A waveguide of width 3 with three bulges

x | 0 | 6 | 10 | 12 | 16 | 18 | 20 | 23 | 27 | 29 | 33 | 37
ceiling | 3 | 6 | 6 | 6 | 4 | 4 | 4 | 3 | 1 | 3 | 1 | 1
floor | 0 | 0 | 0 | 1 | 0 | −1 | −1 | −2 | −1 | −2 | −3 | −2

Two hard walls run straight between these heights, and level beyond them. Bound the eigenvalues λₙ of −∇² below the continuum.

Bounds are rounded outwards (lower ones down, upper ones up), and all levels with the potential V are rounded down. Gaps and percentages come from the printed numbers, and those over 300% keep two significant digits.

The continuum's edge is π²/9 = 1.096623. A cross-section of width w costs at least V = π²/w², so the lowest level of −f″ + Vf is a lower bound. Trial states f(x) times the local transverse ground state instead see W = V + (π²(a² + ab + b²)/3 + (a − b)²/4)/w², where a and b are the floor's and ceiling's slopes. So every level of −f″ + Wf is an upper bound (Born–Huang).

x | w | a, b | Ww²
0 to 6 | 3 to 6 | 0, 1/2 | 13π²/12 + 1/16 = 10.75
6 to 10 | 6 | 0, 0 | π² = 9.870
10 to 12 | 6 to 5 | 1/2, 0 | 13π²/12 + 1/16 = 10.75
12 to 16 | 5 to 4 | −1/4, −1/2 | 55π²/48 + 1/64 = 11.32
16 to 18 | 4 to 5 | −1/2, 0 | 13π²/12 + 1/16 = 10.75
18 to 20 | 5 | 0, 0 | π² = 9.870
20 to 23 | 5 | −1/3, −1/3 | 10π²/9 = 10.97
23 to 27 | 5 to 2 | 1/4, −1/2 | 17π²/16 + 9/64 = 10.63
27 to 29 | 2 to 5 | −1/2, 1 | 5π²/4 + 9/16 = 12.90
29 to 33 | 5 to 4 | −1/4, −1/2 | 55π²/48 + 1/64 = 11.32
33 to 37 | 4 to 3 | 1/4, 0 | 49π²/48 + 1/64 = 10.09

At the energy edge − κ², the solution that decays on the left starts with f′/f = κ. By Sturm, a level lies lower exactly if f has a node or ends with f′/f < −κ. In unit steps, integrate with each step's least V at κ = 0.88, and with its largest W at κ = 0.84. The integration carries unrounded values.

to x | w there | least V | f′/f | largest W | f′/f
1 | 7/2 | 0.806 | 0.737 | 1.195 | 0.887
2 | 4 | 0.617 | 0.601 | 0.878 | 0.740
3 | 9/2 | 0.487 | 0.483 | 0.672 | 0.595
4 | 5 | 0.395 | 0.376 | 0.531 | 0.465
5 | 11/2 | 0.326 | 0.276 | 0.430 | 0.345
6 | 6 | 0.274 | 0.178 | 0.356 | 0.229
7 | 6 | 0.274 | 0.109 | 0.274 | 0.087
8 | 6 | 0.274 | 0.054 | 0.274 | −0.032
9 | 6 | 0.274 | 0.005 | 0.274 | −0.159
10 | 6 | 0.274 | −0.044 | 0.274 | −0.336
11 | 11/2 | 0.274 | −0.097 | 0.356 | −0.564
12 | 5 | 0.326 | −0.103 | 0.430 | −1.185
13 | 19/4 | 0.395 | −0.035 | 0.502 | node
14 | 9/2 | 0.437 | 0.078 | 0.559 | –
15 | 17/4 | 0.487 | 0.219 | 0.627 | –
16 | 4 | 0.546 | 0.355 | 0.708 | –
17 | 9/2 | 0.487 | 0.383 | 0.672 | –
18 | 5 | 0.395 | 0.330 | 0.531 | –
19 | 5 | 0.395 | 0.303 | 0.395 | –
20 | 5 | 0.395 | 0.289 | 0.395 | –
21 | 5 | 0.395 | 0.280 | 0.439 | –
22 | 5 | 0.395 | 0.276 | 0.439 | –
23 | 5 | 0.395 | 0.273 | 0.439 | –
24 | 17/4 | 0.395 | 0.272 | 0.588 | –
25 | 7/2 | 0.546 | 0.383 | 0.868 | –
26 | 11/4 | 0.806 | 0.602 | 1.405 | –
27 | 2 | 1.305 | 0.927 | 2.657 | –
28 | 7/2 | 0.806 | 0.747 | 3.225 | –
29 | 5 | 0.395 | 0.473 | 1.053 | –
30 | 19/4 | 0.395 | 0.372 | 0.502 | –
31 | 9/2 | 0.437 | 0.356 | 0.559 | –
32 | 17/4 | 0.487 | 0.383 | 0.627 | –
33 | 4 | 0.546 | 0.436 | 0.708 | –
34 | 15/4 | 0.617 | 0.504 | 0.718 | –
35 | 7/2 | 0.702 | 0.581 | 0.824 | –
36 | 13/4 | 0.806 | 0.665 | 0.955 | –
37 | 3 | 0.934 | 0.756 | 1.121 | –

The first ends above −0.88 with no node, so no level is below 0.3222. The second has a node, so λ₁ ≤ 0.3911. These and finer steps give these levels, where with V only the first is a bound:

step | levels with V | with W
1 | 0.3379, 0.4542, 0.5039, 0.5754, 0.6317, 0.7390, 0.8599, 0.9000, 1.0372 | 0.3769, 0.5255, 0.5966, 0.7564, 0.7707, 0.8637, 1.0284, 1.0787
1/4 | 0.3462, 0.4680, 0.5220, 0.6162, 0.6581, 0.7678, 0.9170, 0.9365, 1.0768 | 0.3661, 0.5102, 0.5718, 0.7200, 0.7243, 0.8261, 0.9879, 1.0223
1/32 | 0.3489, 0.4721, 0.5278, 0.6285, 0.6663, 0.7767, 0.9301, 0.9514, 1.08733 | 0.3633, 0.5060, 0.5652, 0.7070, 0.7150, 0.8161, 0.9765, 1.0057

Cutting off a lead 1.5 widths down with a Robin wall of coefficient κ leaves a tail that costs at least its threshold minus κ². So λₙ is at least the smaller of that and the cut region's n-th level, which finite elements bound by Lehmann–Goerisch. The same functions, with tails that decay at the rate κ, give upper bounds. Binding is the edge minus the upper bound.

n | κ | lower | upper | binding/edge | gap/binding
1 | 0.8586 | 0.359126 | 0.359127 | 67.3% | 0.00014%
2 | 0.7729 | 0.499064 | 0.499065 | 54.5% | 0.00017%
3 | 0.7368 | 0.553539 | 0.553540 | 49.5% | 0.00018%
4 | 0.6419 | 0.684486 | 0.684488 | 37.6% | 0.00049%
5 | 0.6292 | 0.700526 | 0.700527 | 36.1% | 0.00025%
6 | 0.5477 | 0.796524 | 0.796525 | 27.4% | 0.00033%
7 | 0.3819 | 0.950742 | 0.950744 | 13.3% | 0.0014%
8 | 0.3454 | 0.977233 | 0.977237 | 10.9% | 0.0034%
9 | 0.04483 | 1.094610 | 1.094612 | 0.18% | 0.099%

Neumann cuts at x = 0 and 37 leave level 10 at or above 1.241, so exactly nine levels lie below the edge. Of the binding energies of the first nine, in steps of 1/32, V gives 101%, 105%, 105%, 114%, 109%, 107%, 114%, 122% and 460%, and W gives 99%, 99%, 98%, 95%, 96%, 93%, 82%, 76% and nothing.